Seven quantum particles joined as a network of 15 bonds: bounds from springs

Seven distinguishable particles of mass 1 move in the three-dimensional continuum at zero total momentum. They are bonded along 15, 16, 17, 23, 24, 27, 34, 35, 36, 45, 46, 47, 56, 57, 67, and H = Σpᵢ²/2mᵢ + Σ_bonds v(r), with ħ = 1. Bound the ground-state energy E for v = −1/√r and v = r⁴.

Bounds are rounded outwards (lower ones down, upper ones up), and the constants in their formulas in the safe direction. Percentages come from the printed numbers.

If the kinetic energy is at least Σap², with each p conjugate to its bond, then E is at least the sum of the lowest levels e(a) of ap² + v. The naive split divides each particle's 1/2m equally among its bonds. Any springs kr²/2 on the bonds give a split that wastes nothing: if their ground state has ⟨r²⟩ = (3/2)D on a bond, then a = kD²/2 and p = Σₗ⟨rₗ·r⟩pₗ/⟨r²⟩ (optimized Hall–Post). In the tables D, a and e are rounded down in turn, and sums count each bond of a row. For k = 1 the normal modes' z = ω² solve (z − 6)(z⁵ − 24z⁴ + 224z³ − 1012z² + 2202z − 1834) = 0, and are 2.37, 3.77, 4.86, 6, 6.32, 6.68, so Σω = ΣD ≈ 13.23.
bonds | naive a | D | a
15, 16 | 1/6 + 1/10 = 4/15 | 0.929773 | 0.432238
17 | 1/6 + 1/10 = 4/15 | 0.932470 | 0.434750
23 | 1/6 + 1/8 = 7/24 | 0.971510 | 0.471915
24 | 1/6 + 1/10 = 4/15 | 0.927785 | 0.430392
27 | 1/6 + 1/10 = 4/15 | 0.950015 | 0.451264
34 | 1/8 + 1/10 = 9/40 | 0.861640 | 0.371211
35, 36 | 1/8 + 1/10 = 9/40 | 0.881173 | 0.388232
45, 46 | 1/10 + 1/10 = 1/5 | 0.832763 | 0.346747
47 | 1/10 + 1/10 = 1/5 | 0.830776 | 0.345094
56 | 1/10 + 1/10 = 1/5 | 0.816496 | 0.333332
57, 67 | 1/10 + 1/10 = 1/5 | 0.827888 | 0.342699

For v = −1/√r, scaling gives e(a) ≥ −0.438042/a^(1/3). The best springs obey k ∝ 1/D^(5/4), solved by iteration (0.06 s) and rounded.
bond | naive e | e at k = 1 | tuned k | D | a | e
15 (×2) | −0.6806 | −0.57936 | 0.79 | 1.02165 | 0.41228 | −0.58856
17 | −0.6806 | −0.57824 | 0.78 | 1.03028 | 0.41397 | −0.58776
23 | −0.6606 | −0.56264 | 0.71 | 1.10877 | 0.43642 | −0.57750
24 | −0.6806 | −0.58018 | 0.77 | 1.04023 | 0.41660 | −0.58652
27 | −0.6806 | −0.57110 | 0.74 | 1.07096 | 0.42437 | −0.58291
34 | −0.7203 | −0.60951 | 0.9 | 0.91869 | 0.37979 | −0.60488
35 (×2) | −0.7203 | −0.60047 | 0.88 | 0.93662 | 0.38599 | −0.60163
45 (×2) | −0.7491 | −0.62352 | 0.98 | 0.85959 | 0.36205 | −0.61461
47 | −0.7491 | −0.62451 | 0.97 | 0.86765 | 0.36511 | −0.61288
56 | −0.7491 | −0.63177 | 1 | 0.84364 | 0.35586 | −0.61815
57 (×2) | −0.7491 | −0.62596 | 0.97 | 0.86382 | 0.36189 | −0.61470
Summing over bonds gives E ≥ −10.7191 (naive), −9.01657 (k = 1) and −9.00960 (tuned k). Parabolas α + 0.0716 kr²/2 that touch v lie above it, so envelope theory gives Σα + (3/2)Σω ≤ −12.3606 + 18.4797 × √0.0716, and E ≤ −7.4157. A Gaussian with variances sD has ⟨H⟩ ≤ 4.6200/s − 13.085/s^(1/4), so E ≤ −8.7469 at s = 1.58. Write it as exp(−ρ²/4s). Any function of this hyperradius ρ sees at most −1.0267∇² − 26.475/√ρ in 18 dimensions, the operator that reproduces those terms, so E ≤ −8.7947.
Thus −9.00960 ≤ E ≤ −8.7947. Relative to the best upper bound, the three splits fall short by 22%, 2.5% and 2.4%, and the envelope misses by 16%. Tuning the springs closes 3% of the gap left at k = 1.

For v = r⁴, scaling gives e(a) ≥ 3.79967 a^(2/3). The best springs obey k ∝ D, solved by iteration (0.06 s) and rounded.
bond | naive e | e at k = 1 | tuned k | D | a | e
15 (×2) | 1.574 | 2.17217 | 0.97 | 0.954537 | 0.441903 | 2.20443
17 | 1.574 | 2.18058 | 0.97 | 0.956326 | 0.443561 | 2.20994
23 | 1.671 | 2.30314 | 1 | 0.986218 | 0.486312 | 2.34975
24 | 1.574 | 2.16598 | 0.96 | 0.951089 | 0.434193 | 2.17871
27 | 1.574 | 2.23545 | 0.98 | 0.970924 | 0.461919 | 2.27050
34 | 1.405 | 1.96257 | 0.91 | 0.896789 | 0.365924 | 1.94389
35 (×2) | 1.405 | 2.02211 | 0.93 | 0.916603 | 0.390674 | 2.03058
45 (×2) | 1.299 | 1.87537 | 0.89 | 0.877034 | 0.342288 | 1.85926
47 | 1.299 | 1.86940 | 0.88 | 0.873026 | 0.335356 | 1.83407
56 | 1.299 | 1.82668 | 0.87 | 0.859867 | 0.321626 | 1.78366
57 (×2) | 1.299 | 1.86074 | 0.88 | 0.869717 | 0.332819 | 1.82481
Summing over bonds gives E ≥ 21.550 (naive), 30.40458 (k = 1) and 30.40868 (tuned k). Parabolas α + 3.27 kr²/2 that touch v lie below it, so envelope theory gives Σα + (3/2)Σω ≥ −8.640 + 19.139 × √3.27, and E ≥ 25.969. A Gaussian with variances sD has ⟨H⟩ ≤ 4.7848/s + 188.92 s², so E ≤ 30.792 at s = 0.233. Functions of its hyperradius see at most −1.0633∇² + 0.52478 ρ⁴ in 18 dimensions, so E ≤ 30.691.
Thus 30.40868 ≤ E ≤ 30.691. Relative to the best upper bound, the three splits fall short by 30%, 0.93% and 0.92%, and the envelope misses by 15%. Tuning the springs closes 1% of the gap left at k = 1.